A particle in a dodecomino with three partitions

· · A B
C D E F
G H I ·
J K L ·

A to L are unit squares. Walls of zero thickness stand between A and B, between G and H and between H and K. Bound the lowest eigenvalue λ of the continuum −∇² in the lettered region, with ψ = 0 on its walls. How is the kinetic energy shared between the directions?

Bounds, including the ranges in percent, are rounded outwards (lower ones down, upper ones up). Gaps and those ranges come from the printed bounds.

Enlarging the region lowers λ, so the enclosing 4×4 box gives λ ≥ π²(1/16 + 1/16) ≥ 1.233. Rounding it into a disc of the same area 12 also lowers it (Faber–Krahn), so λ ≥ 2.4048²π/12 ≥ 1.514. Along a wall-to-wall chord of length ℓ, the kinetic energy is at least π²/ℓ² per unit probability. Summed over the axis-parallel chords through a point, 1/ℓ² is 1/16 + 1/16 = 1/8 in E; 1/16 + 1/9 = 25/144 in C and L; 1/9 + 1/9 = 2/9 in J; 1/16 + 1/4 = 5/16 in D, F and I; 1/4 + 1/4 = 1/2 in H; 1/16 + 1 = 17/16 in A; and no less in B, G and K. So λ ≥ π²/8 ≥ 1.233.

The inscribed 2×2 rectangle DEHI gives λ ≤ π²/2 ≤ 4.935. A better trial state mixes the normalized ground states of three rectangles, each extended by zero: u₁ on DEHI (2×2, level 4.935), u₂ on AEIL (1×4, level 10.49) and u₃ on CDEF (4×1, level 10.49). Where they overlap, (∫uᵢuⱼ, ∫∇uᵢ·∇uⱼ) is (0.509, 1.58) for u₁u₂ and u₁u₃; (0.335, 0.415) for u₂u₃. These are rounded to the safe side, and ψ = 5u₁ + u₂ + u₃ has ∫ψ² ≥ 37.85 and ∫|∇ψ|² ≤ 176.785, so λ ≤ 4.671.

Hersch's method gives each shared edge its own number p, and adds p∫ψ² over that edge to the energy on one side and −p∫ψ² on the other, which changes nothing in total. Each square then separates into intervals with these Robin coefficients at their ends (∞ at walls), and λ is at least the lowest square's level. The table gives each interval's two coefficients and its ground state, with rounded constants and coordinates measured within the square, and adds up the exact levels, each rounded down.

square | x ends: ground state | y ends: ground state | level ≥
A | (∞, ∞): sin(πx) | (−2.5, ∞): sinh(2.46(1−y)) | 9.86 − 6.08 = 3.78
B | (∞, ∞): sin(πx) | (−2.5, ∞): sinh(2.46(1−y)) | 9.86 − 6.08 = 3.78
C | (∞, −1.6): sinh(1.43x) | (2.5, ∞): sin(2.38(1−y)) | −2.04 + 5.66 = 3.62
D | (1.6, −0.5): sin(0.468x + 0.28) | (0.4, ∞): sin(1.79(1−y)) | 0.21 + 3.20 = 3.41
E | (0.5, 1.6): cos(1.27x − 0.37) | (0.4, 2.5): sin(1.36(1−y) + 0.50) | 1.62 + 1.84 = 3.46
F | (−1.6, ∞): sinh(1.43(1−x)) | (∞, 2.5): sin(2.38y) | −2.04 + 5.66 = 3.62
G | (∞, ∞): sin(πx) | (0.3, −2.5): cosh(2.53y + 0.12) | 9.86 − 6.38 = 3.48
H | (∞, −0.3): sin(1.35x) | (∞, −0.4): sin(1.26y) | 1.82 + 1.59 = 3.41
I | (0.3, ∞): sin(1.74(1−x)) | (1.6, −0.4): sin(0.630y + 0.38) | 3.03 + 0.39 = 3.42
J | (∞, −0.3): sin(1.35x) | (∞, −0.3): sin(1.35y) | 1.82 + 1.82 = 3.64
K | (0.3, −2.5): cosh(2.53x + 0.12) | (∞, ∞): sin(πy) | −6.38 + 9.86 = 3.48
L | (2.5, ∞): sin(2.38(1−x)) | (∞, −1.6): sinh(1.43y) | 5.66 − 2.04 = 3.62

Hence λ ≥ 3.41, set by D and H. Subdividing tightens this. Each row below uses the optimal p on its grid for the lower bound, and Rayleigh–Ritz with piecewise biquadratic functions for the upper one. Graded parts grow as 1:3:5:… from both ends.

parts per side | numbers p | functions | lower | upper | gap/upper | time
1 | 13 | 26 | 3.46 | 4.10 | 16% | 5 ms
2 equal | 74 | 148 | 3.61 | 4.02 | 10% | 10 ms
4 equal | 340 | 680 | 3.76 | 3.98 | 5.5% | 30 ms
8 equal | 1448 | 2896 | 3.84 | 3.96 | 3.0% | 90 ms
8 graded | 1448 | 2896 | 3.893 | 3.939 | 1.2% | 90 ms
16 graded | 5968 | 11936 | 3.921 | 3.936 | 0.38% | 0.5 s

The certificate's 3.41 closes 78% of the gap between Faber–Krahn's 1.514 and the upper bound 3.936.

Let T be the ground state's kinetic energy along the x axis. Multiplying that term by t is the same as dividing lengths along the axis by √t, and the new level is at most 3.936 + (t − 1)T.

t | lower | upper | hence
0.25 | 2.027 | 2.040 | T ≤ 2.55
0.64 | 3.151 | 3.171 | T ≤ 2.19
0.81 | 3.528 | 3.550 | T ≤ 2.15
1.21 | 4.306 | 4.332 | T ≥ 1.76
1.44 | 4.708 | 4.737 | T ≥ 1.75
4 | 8.066 | 8.114 | T ≥ 1.37

With 3.921 ≤ λ ≤ 3.936, T is 44% to 55% of λ along x (the best trial state has 49.7%).